Boundary terms in a cluster bound for the ionic Hubbard model on the rectangular lattice at n = 7/4

Spin-½ electrons move on an infinite two-dimensional lattice with sites A and B in each cell. Each cell's bonds, with the far end's cell offset in brackets, are of two types:
  α (chains): A–B, B–A(1,1), with t = 1
  β (between chains): B–A(1,0), B–A(0,1), with t = 0.5
Each site has four bonds.

  H = −Σ_bonds t T_ij + Σ_sites [U d_i + ε n_i],

with T_ij = Σ_σ (c†_iσ c_jσ + h.c.), n_i = n_i↑ + n_i↓ and d_i = n_i↑ n_i↓. Here U = 4; ε = 1 on A; ε = −1 on B. There are n = 7/4 electrons per site, or 7/2 per cell, and e is the ground-state energy per site.

Take the cluster A00 B00 A01 B01 A10 A11, with sites numbered 1 to 6 in that order. Sites are named by position, so B10 is site B of cell (1,0). Which equalities between the means of equivalent operators raise its lower bound on e most, starting from equal weights?

Bounds are rounded outwards (lower ones down, upper ones up). Gaps and percentages come from the printed numbers.

Averaging a ground state over the lattice's symmetries keeps its energy and gives equivalent terms equal means. So if a cluster operator h has the same total coefficient, for each type of term, as one cell of H − μ Σ n_i, then 2e − 3.5μ = ⟨h⟩, which is at least the lowest level λ of h over all sectors of particle number and Sᶻ. Each bound has its own best μ, and a cluster's means refer to a mixture of the lowest states of h with the right density. The cluster has the bonds α 12 26 34, β 23 25 46. Equal weights give
  h = −(2/3)(T_12 + T_26 + T_34) − (1/3)(T_23 + T_25 + T_46) + (d_1 + d_3 + d_5 + d_6) + 2(d_2 + d_4) + 0.25(n_1 + n_3 + n_5 + n_6) − 0.5(n_2 + n_4) − μ[0.25(n_1 + n_3 + n_5 + n_6) + 0.5(n_2 + n_4)],
and e ≥ 2.1880 at μ ≈ 6.94. The largest sector has 400 states. Some of the means that should agree are (uncertified)
  d_1 0.675, d_3 0.624, d_5 0.899, d_6 0.560;
  n_1 1.667, n_3 1.614, n_5 1.898, n_6 1.540;
  d_2 0.743, d_4 0.907;
  n_2 1.734, n_4 1.906;
  T_12 0.583, T_26 0.683, T_34 0.378;
  T_23 0.609, T_25 0.324, T_46 0.402.

Upper bounds come from trial states. Uncorrelated sites, filled at random so as to minimize just the on-site terms, have energy 2.75. A Hartree–Fock state in a doubled cell (local spins up to 0.08, hardly any net spin) gives e ≤ 2.3991. Separate strips holding 7/8 of the bonds, in matrix-product states of bond dimension 120, give e ≤ 2.3907. A gap is the distance from a lower bound to 2.3907, relative to the energy 2.75 − 2.3907 = 0.3593 gained over the uncorrelated sites.

If operators F and G are equivalent in the lattice, a multiple of F − G may be added to h, and the best one forces ⟨F⟩ = ⟨G⟩. We write X_ij = Σ_σ (c†_iσ c_jσ + h.c.) n_i,−σ and Y_ij = Σ_σ (c†_iσ c_jσ + h.c.)(n_i,−σ − n_j,−σ)². For the five types of operator whose means disagree most, among simple ones on up to three orbitals, imposing just the most violated relation gives
  n_1 n_2 n_5 − n_2 n_3 n_6, with mean 1.319: e ≥ 2.1991;
  n_3 T_15 − n_5 T_36, with mean 0.888: e ≥ 2.2024;
  n_2 T_15 − n_4 T_36, with mean 0.864: e ≥ 2.2043;
  n_1 n_5 n_6 − n_1 n_3 n_6, with mean 0.829: e ≥ 2.2007;
  n_6 T_15 − n_1 T_36, with mean 0.773: e ≥ 2.2005.
Each step below makes such trials and keeps the best, reoptimizing all coefficients. An arrow is a translation, and ~ another symmetry.
step | F | G | their sites | ⟨F⟩, ⟨G⟩ before | both after | lower bound | its rise as a share of the starting gap
1 | n_2 T_15 | n_4 T_36 | B00 A00 A10 → B01 A01 A11 | −0.674, −1.538 | −1.133 | 2.2043 | 8.0%
2 | n_5 T_12 | n_6 T_34 | A10 A00 B00 → A11 A01 B01 | 1.287, 0.481 | 0.941 | 2.2302 | 13%
3 | n_4 n_6 | n_2 n_3 | B01 A11 ~ B00 A01 | 3.243, 2.706 | 2.980 | 2.2400 | 4.8%
4 | n_1 n_2 n_5 | n_2 n_3 n_6 | A00 B00 A10 ~ B00 A01 A11 | 5.033, 4.741 | 4.870 | 2.2415 | 0.7%
5 | n_2 T_13 | n_4 T_36 | B00 A00 A01 ~ B01 A01 A11 | −1.070, −1.205 | −1.186 | 2.2430 | 0.7%
6 | n_3 T_56 | n_5 T_13 | A01 A10 A11 ~ A10 A00 A01 | −1.041, −1.124 | −1.093 | 2.2434 | 0.2%
7 | n_2 T_36 | n_2 T_56 | B00 A01 A11 ~ B00 A10 A11 | −1.151, −1.185 | −1.167 | 2.2445 | 0.5%
8 | Y_25 | Y_46 | B00 A10 → B01 A11 | 0.078, 0.049 | 0.065 | 2.2455 | 0.5%
9 | X_13 | X_51 | A00 A01 ~ A10 A00 | −0.546, −0.565 | −0.555 | 2.2460 | 0.2%
10 | d_3 T_46 | d_1 T_25 | A01 B01 A11 → A00 B00 A10 | 0.392, 0.371 | 0.383 | 2.2463 | 0.1%
11 | n_1 d_3 | n_5 d_6 | A00 A01 → A10 A11 | 1.102, 1.095 | 1.098 | 2.2464 | 0.05%
12 | n_1 T_23 | n_6 T_25 | A00 B00 A01 ~ A11 B00 A10 | 0.846, 0.836 | 0.839 | 2.2465 | 0.05%

At step 2 the largest mismatch, 0.856 between n_3 n_4 n_6 and n_1 n_2 n_3, would have gained 0.0084, against 0.0259 for the one kept. Steps 1, 2, 3, 4, 5, 6, 7, 8, 9, 10, 11 and 12 bring in operators that h did not contain. Rounded to three decimals, the final certificate, at μ = 6.766, adds to h
  0.154(n_2 T_15 − n_4 T_36) + 0.151(n_5 T_12 − n_6 T_34) + 0.137(n_4 n_6 − n_2 n_3) − 0.012(n_1 n_2 n_5 − n_2 n_3 n_6) + 0.22(n_2 T_13 − n_4 T_36) + 0.223(n_3 T_56 − n_5 T_13) + 0.245(n_2 T_36 − n_2 T_56) + 0.138(Y_25 − Y_46) + 0.054(X_13 − X_51) + 0.12(d_3 T_46 − d_1 T_25) + 0.061(n_1 d_3 − n_5 d_6) + 0.029(n_1 T_23 − n_6 T_25).
With 0, 1, 2, … electrons the lowest levels are about 0.00, −4.35, −8.46, −11.46, −14.06, −15.70, −17.12, −18.08, −18.77, −19.08, −19.188, −19.188, −19.06. The proved minimum gives e ≥ [−19.1881 + 6.766 × 3.5]/2 ≥ 2.2464. A separate certificate, not shown, has less rounded coefficients, and its own minimum over all particle numbers gives 2.2465.

Optimizing the weights of H's terms imposes 12 relations and gives 2.2466. Whole families, with S_i the spin at i, P_ij = c†_i↑ c†_i↓ c_j↓ c_j↑ + h.c., S_ij = ½ c†_i σ c_j + h.c. (σ being the Pauli matrices) and R_kij = c†_k↑ c†_k↓ (c_i↓ c_j↑ + c_j↓ c_i↑) + h.c., add to that:
family | more relations | lower bound | share of that gap closed
+ n_k T_ij | 25 | 2.2468 | 0.1%
+ d_k T_ij | 25 | 2.2468 | 0.1%
+ the families on up to two orbitals together | 74 | 2.2468 | 0.1%
The single families' largest mismatches at the optimized weights are n_2 T_13 −1.174 against n_2 T_15 −1.182; d_2 T_13 −0.561 against d_2 T_15 −0.565.
The families n_i n_j, S_i·S_j, X_ij, Y_ij, n_i d_j, d_i d_j, S_k·S_ij, R_kij, n_k n_i n_j, n_k S_i·S_j, d_k S_i·S_j, T_ij and P_ij, with 181 relations in all, gain next to nothing alone and have no row. The last row took 0.4 s from a warm start, and the twelve chosen relations reach 99.5% of its gain over their starting point.

The gap 0.1439 of the best bound splits among the terms of H by the difference of their uncertified means:
term | coefficient per site | mean in the bound | in the best trial state | part of the gap
d_i on A | 2 | 0.6809 | 0.6568 | −0.048
n_i on A | 0.5 | 1.6738 | 1.6512 | −0.011
d_i on B | 2 | 0.8295 | 0.8511 | 0.043
n_i on B | −0.5 | 1.8262 | 1.8488 | −0.011
T_ij on α bonds | −1 | 0.4687 | 0.3924 | 0.076
T_ij on β bonds | −0.5 | 0.4582 | 0.2678 | 0.095

Result: 2.2468 ≤ e ≤ 2.3907, a gap of 40%. The lower bound comes from adding the family n_k T_ij, by a separate certificate that is not shown. The best mean-field energy found, 2.3991, is too high by 0.0084 to 0.1523.